Bound states of a network with four attractive vertices and four leads

The wires are AB, AC, BD, CK, DE, DI, EF, EH, FG, FI, HJ, HK, IL, JM of length 1. Half-infinite leads start at E, G (two of them) and J. A continuous ψ has the energy ∫ψ′² + Σαψ(vertex)², with α = −1 at A, D, J and K; α = 0 at F, I and L; α = 2 at B, C, E, G, H and M. Count the levels λ = −κ² below the continuum, and bound them.

Bounds on λ and κ are rounded outwards (lower ones down, upper ones up).

For given vertex values, named after the vertices, the least energy is approached with ψ linear on the wires and nearly constant on the leads:

A² + 4B² + 4C² + 2D² + 5E² + 3F² + 3G² + 5H² + 3I² + J² + K² + L² + 3M² − 2AB − 2AC − 2BD − 2CK − 2DE − 2DI − 2EF − 2EH − 2FG − 2FI − 2HJ − 2HK − 2IL − 2JM
= 3(G − F/3)² + (L − I)² + 3(M − J/3)² + (2/3)(J − 3H/2)² + (A − B − C)² + 3(B − C/3 − D/3)² + (8/3)(C − D/8 − 3K/8)² + (8/3)(F − 3E/8 − 3I/8)² + (7/2)(H − 2E/7 − 2K/7)² + (13/8)(I − 8D/13 − 3E/13)² + (105/104)(D − 128E/105 − 13K/105)² + (289/105)(E − 46K/289)² + (514/2023)K².

No square is negative, so nothing lies below zero.

Cutting every wire at its midpoint lowers all levels, and forcing ψ = 0 at a vertex's neighbours raises the lowest. Either way, each attractive vertex is left at the centre of a star, whose κ solves one equation.

vertex | cut star | pinned star
A, K | κ[2 tanh(κ/2)] = 1, κ ≤ 1.044 | unbound: Σ1/ℓ = 2 ≥ 1
D | κ[3 tanh(κ/2)] = 1, κ ≤ 0.84 | unbound: Σ1/ℓ = 3 ≥ 1
J | κ[1 + 2 tanh(κ/2)] = 1, κ ≤ 0.624 | unbound: Σ1/ℓ = 2 ≥ 1

So the stars only exclude levels below −1.09.

With R the inverse of the zero-energy form's matrix, changing one α by −1/Rᵥᵥ makes that form singular, and a level passes through zero.

vertex | α | Rᵥᵥ | the count becomes
A | −1 | 4.091 | 1 for α < about −1.24
B | 2 | 212/257 | 1 for α < 167/212 ≈ 0.788
C | 2 | 553/514 | 1 for α < 592/553 ≈ 1.07
D | −1 | 991/514 | 1 for α < about −1.52
E | 2 | 119/257 | 1 for α < −19/119 ≈ −0.160
F | 0 | 411/514 | 1 for α < −514/411 ≈ −1.25
G | 2 | 217/514 | 1 for α < −80/217 ≈ −0.369
H | 2 | 192/257 | 1 for α < 127/192 ≈ 0.661
I | 0 | 399/257 | 1 for α < −257/399 ≈ −0.644
J | −1 | 3.181 | 1 for α < about −1.31
K | −1 | 3.936 | 1 for α < about −1.25
L | 0 | 656/257 | 1 for α < −257/656 ≈ −0.392
M | 2 | 353/514 | 1 for α < 192/353 ≈ 0.544